Ising model on the honeycomb lattice, with J₁, J₂, J₅ and h

The infinite honeycomb lattice consists of the integer points (x, y) with x − y not divisible by 3, with metric R² = x² + xy + y². Each site has a spin σ = ±1, and H = Σ J σᵢσⱼ − Σ h σᵢ, counting each pair once, with couplings labelled by symmetry class.

class | R² | example | pairs per site
1 | 1 | (1,0) to (0,1) | 3/2
2 | 3 | (2,0) to (0,1) | 3
5 | 9 | (−2,0) to (1,0) | 3

Bound the ground-state energy per site, E₀, for (J₁, J₂, J₅, h) = (8, 4, −1, 7), (5, 2, −1, 22), (3, −1, 1, 8) and (12, 2, 1, 6).

With spatial averages M = ⟨σ⟩ and C = ⟨σᵢσⱼ⟩, the energy per site is E = (3/2)J₁C₁ + 3J₂C₂ + 3J₅C₅ − hM. An inequality that holds in every state of a small cluster can be averaged over all the cluster's symmetry images. That makes it a linear constraint on these moments in any configuration, periodic or not. Below, a, b, c, … are the values on a cluster's sites, in order, and brackets give the classes of their pairs. Each step adds a constraint that the last optimum violates, and minimizes E again. The steps were picked from a wider search, with the final certificate known.

For (8, 4, −1, 7), E = −7M + 12C₁ + 12C₂ − 3C₅. Term by term, E ≥ −34 at the moments (M, C₁, C₂, C₅) = (1, −1, −1, 1).
On the pair a (1,0), b (0,1) [in class 1], L₁ = ⟨(1−a)(1−b)⟩ = 1 − 2M + C₁ ≥ 0. It was −2 at the last optimum; now linear programming gives E ≥ −27 at (0, −1, −1, 1).
On the triangle a (1,0), b (2,0), c (0,1) [ab, ac in class 1; bc in 2], ⟨(a+b+c)²⟩ = 3 + 4C₁ + 2C₂ ≥ 1, as the sum is odd, so L₂ = 1 + 2C₁ + C₂ ≥ 0. It was −2; now E ≥ −37/2 at (1/2, 0, −1, 1).
On (2,0), (0,1), (1,2) [all pairs in class 2], (a+b+c)² ≥ 1 gives L₃ = 1 + 3C₂ ≥ 0. It was −2; now E ≥ −40/3 at (1/3, −1/3, −1/3, 1).
On the centred triangle a (1,−1), b (1,0), c (2,0), d (0,1) [ab, bc, bd in 1; ac, ad, cd in 2], ⟨(a+b+c+d−1)²⟩ = 5 − 8M + 6C₁ + 6C₂ ≥ 1, so L₄ = 2 − 4M + 3C₁ + 3C₂ ≥ 0. It was −4/3; now E ≥ −11 at (0, −1/3, −1/3, 1).
On a (1,0), b (2,0), c (−1,1), d (0,1), e (2,1), f (0,2), g (1,2), add these lines, whose means follow the arrows:
  −(a + b + d + e + f + g) → −6M
  3cd + ab + ad + be + df + eg + fg → 9C₁
  ae + af + bd + bg + dg + ef → 6C₂
  −3ce → −3C₅
  ag + bf − 2de → 0, in a further class 3, with R² = 4
Over 2⁷ states the least sum is −6, so L₅ = 2 − 2M + 3C₁ + 2C₂ − C₅ ≥ 0. It was −2/3; now E ≥ −9 at (0, −1/3, −1/3, 1/3).
The certificate is E + 9 = (9/8)L₂ + (11/8)L₃ + (1/4)L₄ + 3L₅, in which no term is negative. From above, a search of periodic cells suggests σ = −1 only where 4x − y ≡ 1, 2, 4, 11 mod 12 (8-site cell). Per cell 8 of 12, 16 of 24 and 8 of 24 pairs are antiparallel, which matches the optimum, so E₀ = −9.
Relative to the ordering energy (a uniformly random configuration’s energy minus this one’s), 9, the gap went 278%, 200%, 106%, 48%, 22%, 0, and dropping one constraint reopens it to 17% (L₂), 31% (L₃), 3.7% (L₄) or 22% (L₅). For general couplings the multipliers are (6J₁ + 18J₅ − 3h)/8 on L₂, (8J₂ − 2J₁ − 2J₅ − h)/8 on L₃, (6J₅ + h)/4 on L₄ and −3J₅ on L₅. Varying h alone, the proof holds for 6 ≤ h ≤ 10. Above 10 the structure is beaten by σ = −1 only where y ≡ 0 mod 3 (6-site √3×√3 cell), with moments (1/3, 1/9, −1/3, 1).

For (5, 2, −1, 22), E = −22M + (15/2)C₁ + 6C₂ − 3C₅. With L₁ to L₅, E ≥ −39/2 at (1, 1, −1/3, 1).
On (2,0), (0,1) [in class 2], L₆ = ⟨(1−a)(1−b)⟩ = 1 − 2M + C₂ ≥ 0. It was −4/3; now E ≥ −14 at (1/2, 0, 0, 1).
On a (1,−1), b (−1,0), c (1,0), d (2,0), e (0,1), f (0,2) [ac, cd, ce, ef in 1; ab, ad, ae, be, cf, de in 2; bc, df in 3; af, bf in a further class 4, with R² = 7; bd in 5], ⟨(a−b+2c+2d+e+f−3)²⟩ = 21 − 36M + 18C₁ + 10C₂ − 4C₅ ≥ 1, so L₇ = 10 − 18M + 9C₁ + 5C₂ − 2C₅ ≥ 0. It was −1; now E ≥ −27/2 at (3/5, 1/5, 1/5, 1).
On the sites of L₅, add:
  −e − 2c − 3(a + b + d + f + g) → −18M
  3cd + ab + ad + be + df + eg + fg → 9C₁
  ac + af + bd + bg + cf + dg → 6C₂
  −3ce → −3C₅
  ag + bf − 2de → 0, in class 3
Over 2⁷ states the least sum is −10, so L₈ = 10 − 18M + 9C₁ + 6C₂ − 3C₅ ≥ 0. It was −4/5; now E ≥ −79/6 at (2/3, 1/3, 1/3, 1).
The certificate is E + 79/6 = (15/4)L₁ + (7/2)L₆ + (5/12)L₈ + (7/4)(1 − C₅). Take σ = −1 only at (1,0), with periods (3,0), (0,3) (6-site √3×√3 cell). Per cell 3 of 9, 6 of 18 and 0 of 18 pairs are antiparallel, which matches the optimum, so E₀ = −79/6.
Relative to the ordering energy, 79/6, the gap went 48%, 6.3%, 2.5%, 0, and dropping one constraint reopens it to 13% (L₁), 18% (L₆) or 2.5% (L₈). As C₁ = 1/3 − (1/2)L₁ − L₆ + (1/6)L₈ − (1/2)(1 − C₅), any configuration within ε of E₀ has 1/3 − (2/7)ε ≤ C₁ ≤ 1/3 + (2/5)ε.

For (3, −1, 1, 8), E = −8M + (9/2)C₁ − 3C₂ + 3C₅. With L₁ to L₈, E ≥ −21/2 at (0, −1, 1, −1).
On (−1,0), (2,0), (0,1) [ac, bc in 2; ab in 5], (a+b−c)² ≥ 1 gives L₉ = 1 − 2C₂ + C₅ ≥ 0. It was −2; now E ≥ −7 at (1/2, 0, 0, −1).
On (0,1), (3,1), (0,4) [all pairs in class 5], (a+b+c)² ≥ 1 gives L₁₀ = 1 + 3C₅ ≥ 0. It was −2; now E ≥ −19/3 at (1/6, −2/3, 1/3, −1/3).
On the centred triangle a (−1,0), b (2,0), c (0,1), d (−1,3) [ac, bc, cd in 2; ab, ad, bd in 5], ⟨(a+b−c+d−1)²⟩ = 5 − 4M − 6C₂ + 6C₅ ≥ 1, so L₁₁ = 2 − 2M − 3C₂ + 3C₅ ≥ 0. It was −1/3; now E ≥ −85/14 at (1/7, −5/7, 3/7, −1/7).
On a (4,−3), b (2,−2), c (3,−2), d (0,−1), e (1,−1), f (3,−1), g (−2,0), k (−1,0), l (2,0), m (−1,1), o (0,1), p (2,1), r (0,2), s (1,2), t (1,3), add:
  −2(a + c + e + g + k + l + o + s + t) − 3(b + d + f + m + p + r) → −36M
  3(be + de + fl + lp + mo + or) + 2(ac + bc + cf + dk + gk + km + ps + rs + st) → 36C₁
  −2(el + eo + lo) − 4(bf + dm + pr) − 6(bd + fp + mr) → −36C₂
  6(bm + bp + df + dr + fr + mp) → 36C₅
  2(ad + ap + bg + ft + gr + mt) − 4(br + dp + fm) → 0, in a further class 6, with R² = 12
Over 2¹⁵ states the least sum is −48, so L₁₂ = 4 − 3M + 3C₁ − 3C₂ + 3C₅ ≥ 0. It was −2/7; now E ≥ −59/10 at (1/5, −3/5, 7/15, −1/15).
The certificate is E + 59/10 = (27/10)L₁ + (2/5)L₁₁ + (3/5)L₁₂. Take σ = −1 only where x − y ≡ 1, 4, 8, 11 mod 15 (10-site cell). Per cell 12 of 15, 8 of 30 and 16 of 30 pairs are antiparallel, which matches the optimum, so E₀ = −59/10.
Relative to the ordering energy, 59/10, the gap went 78%, 19%, 7.3%, 2.9%, 0, and dropping one constraint reopens it to 18% (L₁), 4.5% (L₁₁) or 2.9% (L₁₂). The simpler choice of σ = −1 only where x − y ≡ 1, 5 mod 9 (6-site cell) has moments (1/3, −1/3, 1/9, −1/3), so the certificate's nonzero term is L₁₂ = 2/3, and it lies (3/5)·(2/3) = 2/5 above the lower bound.

For (12, 2, 1, 6), E = −6M + 18C₁ + 6C₂ + 3C₅. With L₁ to L₁₂, E ≥ −59/5 at (1/5, −3/5, 1/5, −1/3).
On a (1,−3), b (2,−2), c (3,−2), d (0,−1), e (1,−1), f (3,−1), g (−1,0), k (2,0), l (4,0), m (−1,1), o (0,1), p (2,1), r (0,2), s (1,2), t (−2,3), add:
  2(a + l + t) − 4(c + e + g + k + o + s) − 5(b + d + f + m + p + r) → −48M
  6(bc + be + cf + de + dg + fk + gm + kp + mo + or + ps + rs) → 72C₁
  4(bd + bf + dm + fp + mr + pr) + 3(ce + ck + eg + go + ks + os) − 2(ab + ad + fl + lp + mt + rt) → 30C₂
  2(bm + bp + co + df + dr + es + fr + gk + mp) → 18C₅
  bk + do + ef + em + kr + op − 2(ae + kl + ot) → 0, in class 3
  bg + bo + cd + cp + dk + ep + er + fo + fs + gr + km + ms − 2(ac + ag + cl + gt + ls + st) → 0, in class 4
  2(br + dp + fm) − (af + am + bl + dt + lr + pt) → 0, in class 6
  bs + cm + cr + ds + fg + gp − (ak + ao + el + et + kt + lo) → 0, in a further class 7, with R² = 13
Over 2¹⁵ states the least sum is −48, so L₁₃ = 8 − 8M + 12C₁ + 5C₂ + 3C₅ ≥ 0. It was −4/5; now E ≥ −217/19 at (3/19, −13/19, 7/19, −7/57).
On a cluster of 11 sites, optimized weights (not listed), checked on all 2¹¹ states, give L₁₄ = 20 − 16M + 33C₁ + 13C₂ + 2C₅ ≥ 0. It was −32/57; now E ≥ −1173/103 at (37/309, −203/309, 97/309, −25/103).
On a (2,−3), b (0,−2), c (2,−2), d (0,−1), e (1,−1), f (3,−1), g (4,−1), k (1,0), l (2,0), m (−1,1), o (0,1), p (2,1), r (3,1), s (−2,2), t (0,2), u (−1,3), add:
  −(a + b + g + r + s + u) − 2(c + d + f + m + p + t) − 3(e + k + l + o) → −30M
  3(ac + bd + ce + de + ek + fg + fl + kl + ko + lp + mo + ms + ot + pr + tu) → 45C₁
  ae + be + ck + dk + el + eo + fk + gl + km + kp + kt + lo + lr + os + ou − 2(ab + cf + dm + gr + pt + su) → 3C₂
  2(cm + cp + df + dt + ft + mp) + al + bo + eg + es + lu + or → 18C₅
  cl + do + ef + em + lt + op − (ad + bc + fr + gp + mu + st) → 0, in class 3
  ag + bs + ru − (ct + dp + fm) → 0, in class 6
Over 2¹⁶ states the least sum is −36, so L₁₅ = 12 − 10M + 15C₁ + C₂ + 6C₅ ≥ 0. It was −20/103; now E ≥ −147/13 at (5/39, −25/39, 11/39, −3/13).
The certificate is E + 147/13 = (279/65)L₂ + (9/65)L₁₃ + (3/65)L₁₄ + (27/65)L₁₅. Take σ = −1 only where x − y ≡ 1, 4, 8, 11 mod 12 (8-site cell). Per cell 10 of 12, 8 of 24 and 16 of 24 pairs are antiparallel, and the moments are (0, −2/3, 1/3, −1/3), so −147/13 ≤ E₀ ≤ −11. The gap, (9/65)·(2/3) + (3/65)·(5/3) + (27/65)·(1/3) = 4/13, comes from L₁₃ = 2/3, L₁₄ = 5/3 and L₁₅ = 1/3. The search did not close it.
Relative to the ordering energy, 11, the gap went 7.3%, 3.8%, 3.5%, 2.8%, and dropping one constraint widens it to 28% (L₂), 3.2% (L₁₃), 3.0% (L₁₄) or 3.5% (L₁₅). The simpler choice of σ = −1 only where x − y ≡ 2 mod 3 (2-site cell) has moments (0, −1, 1, 1), so the certificate's nonzero terms are L₁₃ = 4, L₁₄ = 2 and L₁₅ = 4, and it lies (9/65)·4 + (3/65)·2 + (27/65)·4 = 30/13 above the lower bound.

The searches whose results were kept took 3 s.